Particular solutions in a convex quadrilateral

The vertices are A(0, 0), B(7, 1), C(6, 2) and D(3, 2), anticlockwise. Enclose the lowest eigenvalues of the continuum −∇² with hard walls.

Bounds are rounded outwards (lower ones down, upper ones up), and the relative error ε is rounded up.

In polar coordinates about a corner, with θ = 0 on the next side and continuous across the polygon, write [ν] = J_ν(2.35r) sin νθ. If ν is a multiple of 180°/angle, this vanishes on both adjacent sides. The sum u of the terms below solves −∇²u = 2.35²u exactly, and is fitted to be small on the walls. Every fit starts from an accurate finite-element estimate of the level.

corner | angle | terms | r, θ at (3.4, 1.2) | value there
A | 25.56° | 0.05[7.042] | 3.606, 11.3° | 0.01653
B | 53.13° | 0.03[3.388] | 3.606, 41.8° | −0.00528
C | 135° | 0.36[4/3] + 0.37[8/3] + 0.14[4] + 0.17[16/3] | 2.720, 17.1° | 0.02728
D | 146.31° | 1.76[1.230] − 0.44[2.461] + 0.7[3.691] − 0.13[4.921] + 0.11[6.151] | 0.8944, 82.9° | 0.96090

side | u at its midpoint, corner by corner | proved bound on its size along the side
AB | −0.088 + 0.106 = 0.018 | 0.021
BC | 0.0039 − 0.0072 = −0.0033 | 0.0056
CD | −0.0041 + 0.0044 = 0.0003 | 0.0041
DA | 0.0018 − 0.0003 = 0.0015 | 0.011

On the disc of radius 0.7 about (3.4, 1.2), the angular mean of u is 0.99943 J₀(2.35r), whose square integrates to 0.99943²π×0.7²(J₀² + J₁²), with J₀ = 0.42966 and J₁ = 0.57395 at the rim. So ‖u‖ ≥ 0.889. Then ε = (wall maximum)√area/‖u‖ ≤ 0.021√7/0.889 ≤ 0.063, and Moler–Payne puts a level between 2.35²/(1 ± ε), in [5.19, 5.90]. It is λ₁, since finite elements prove λ₂ ≥ 7.54. Longer sums, with the wavenumber refitted, give:

terms | relative error ε | lower | upper | time
16 | 0.020 | 5.41 | 5.65 | 0.3 s
24 | 0.0011 | 5.530 | 5.543 | 0.4 s
32 | 0.00022 | 5.5355 | 5.5380 | 0.5 s
40 | 1.9×10⁻⁵ | 5.53667 | 5.53689 | 0.6 s
48 | 8.7×10⁻⁶ | 5.536732 | 5.536829 | 0.7 s

With one corner left out and all 32 terms placed at the others, ε is 0.11 without D (ν = 1.230), 0.030 without C (ν = 4/3), 0.00012 without A (ν = 7.042) and 5.1×10⁻⁵ without B (ν = 3.388).

Higher levels are enclosed in the same way, and numbered by finite-element bounds on their neighbours.

level | the one before ≤ | the next ≥ | ε, 48 terms | enclosure
2 | 5.54 | 9.92 | 7.7×10⁻⁵ | 7.6045 to 7.6058
3 | 7.61 | 12.6 | 0.0012 | 10.023 to 10.048
4 | 10.1 | 15.8 | 0.0040 | 12.79 to 12.91